Is there a gap in a weighted Motzkin chain?

Each site of an infinite chain has the states |0⟩, |u⟩, |d⟩, and H = Σhᵢ, where hᵢ acts on 2 consecutive sites as P₁ + P₂ + P₃, with orthogonal projectors on
P₁: |0u⟩ − 2|u0⟩
P₂: |d0⟩ − 2|0d⟩
P₃: |00⟩ − 3|ud⟩
Bound Δ, the infimum of the positive spectrum over all finite defects and domain walls between zero-energy states.

All bounds are rounded outwards (lower ones down, upper ones up). The percentage width comes from the printed bounds, as does the percentage after “at least”, which is rounded down.

The moves conserve the count N(u) − N(d). Up to period 3, the repeating patterns on which no term acts are u and d.

Upper bounds. H maps a finite defect in such patterns only to other shapes and positions of it, and any positive level among these is at least Δ (z is the Bloch phase per step, tried at ±1). A search of hundreds of defects for low levels gave this example:
- …uuu 0 uuu… only hops, in steps of 1. On it 5H = 5 − 2z − 2z⁻¹. At z = 1 this is 1/5.

On 3 sites, h₁+h₂ splits the strings on which it acts into connected classes:
000 0ud u0d ud0: [[2,−3,0,−3], [−3,11,−4,0], [0,−4,16,−4], [−3,0,−4,11]]/10, eigenvalues 0, 9/10, 11/10, 2
00u 0u0 u00 uud udu (and 1 more with this spectrum): [[3,−4,0,0,−3], [−4,10,−4,0,0], [0,−4,9,−3,0], [0,0,−3,9,0], [−3,0,0,0,9]]/10, characteristic polynomial x(1250x⁴ − 5000x³ + 7175x² − 4350x + 927), eigenvalues 0, 0.496, 0.921, 1.08, 1.50
0uu u0u uu0 (and 1 more with this spectrum): [[1,−2,0], [−2,5,−2], [0,−2,4]]/5, eigenvalues 0, 3/5, 7/5
0du d0u du0: [[4,−2,0], [−2,2,−2], [0,−2,4]]/5, eigenvalues 0, 4/5, 6/5

A short certificate, checked exactly, is M = 0.5{h₁,h₂} + 0.5{h₂,h₃} + {h₁,h₃} + ΣᵢΣ_P aᵢ(P) Pᵢ ≥ 0, where h = ΣP:
projector | a₁, a₂, a₃ | 1 − Σa
P₁ | 0.25, 0.45, 0.22 | 0.08
P₂ | 0.2, 0.45, 0.27 | 0.08
P₃ | 0.25, 0.4, 0.27 | 0.08
The anticommutators have total weight 1 at each distance up to 2, as in H², and farther terms commute and have products ≥ 0. So the translates of M add up to at most H² − 0.08H, and Δ ≥ 0.08.

Lower bounds. Let εₘ be the least nonzero level of m consecutive terms with open ends. Terms more than 1 apart commute, so their products are ≥ 0, and ‖h‖ ≤ 1. Squaring the block and adding its translates, as Knabe did, then gives Δ ≥ (mεₘ − 1)/(m − 1). Gosset and Mozgunov's weights j(m + 1 − j) on the terms give (28/27)(ε₆ − 3/28) at m = 6. More flexibly, a semidefinite program makes Σᵢⱼhᵢhⱼ/(m − |i − j|) − γΣhᵢ/m + Y⊗1 − 1⊗Y ≥ 0 on the block, where Y acts on the excited states of m − 1 terms, within each class of strings that they connect. Over all translates Y cancels and only distant products are missing, so H² ≥ γH and Δ ≥ γ.
m | largest matrix | εₘ ≥ | in the class of | Knabe | Gosset–Mozgunov | unknowns in Y | γ | seconds
2 | 5 | 0.4963 | 00u | none | none | 3 | none | 0.01
3 | 12 | 0.3449 | 000u | 0.0173 | 0.0623 | 35 | 0.134 | 0.04
4 | 30 | 0.2766 | 0000u | 0.0354 | 0.0911 | 300 | 0.153 | 0.1
5 | 76 | 0.2402 | 00000u | 0.0502 | 0.106 | 2394 | 0.157 | 5
6 | 196 | 0.2183 | 000000u | 0.0619 | 0.115 | – | not run | 0.2

What mattered at m = 4. Each version of that inequality is limited by a worst block state (uncertified), whose products at distance 0, 1, … add up to about the best γ, in units of its energy. With Y = 0 it has 14, 36, 36, 14% of its energy on successive terms (averaged over degenerate states), whereas Y forces equal shares.
version | % of its energy in the leading parts of h | products by distance | γ
Y = 0 | P₁: 44, P₂: 44, P₃: 12 | 1.0000, −0.9727, 0.0148, 0.0005 | 0.0425
no products beyond distance 1 | P₁: 45, P₂: 45, P₃: 11 (100% in all before rounding) | 1.000, −0.884 | 0.116
full | P₁: 45, P₂: 45, P₃: 10 | 1.000, −0.858, 0.011, 0.0002 | 0.153

So 0.157 ≤ Δ ≤ 1/5, a width of 22% of the upper bound. The level ε₆ exceeds Δ by at least 9.1%.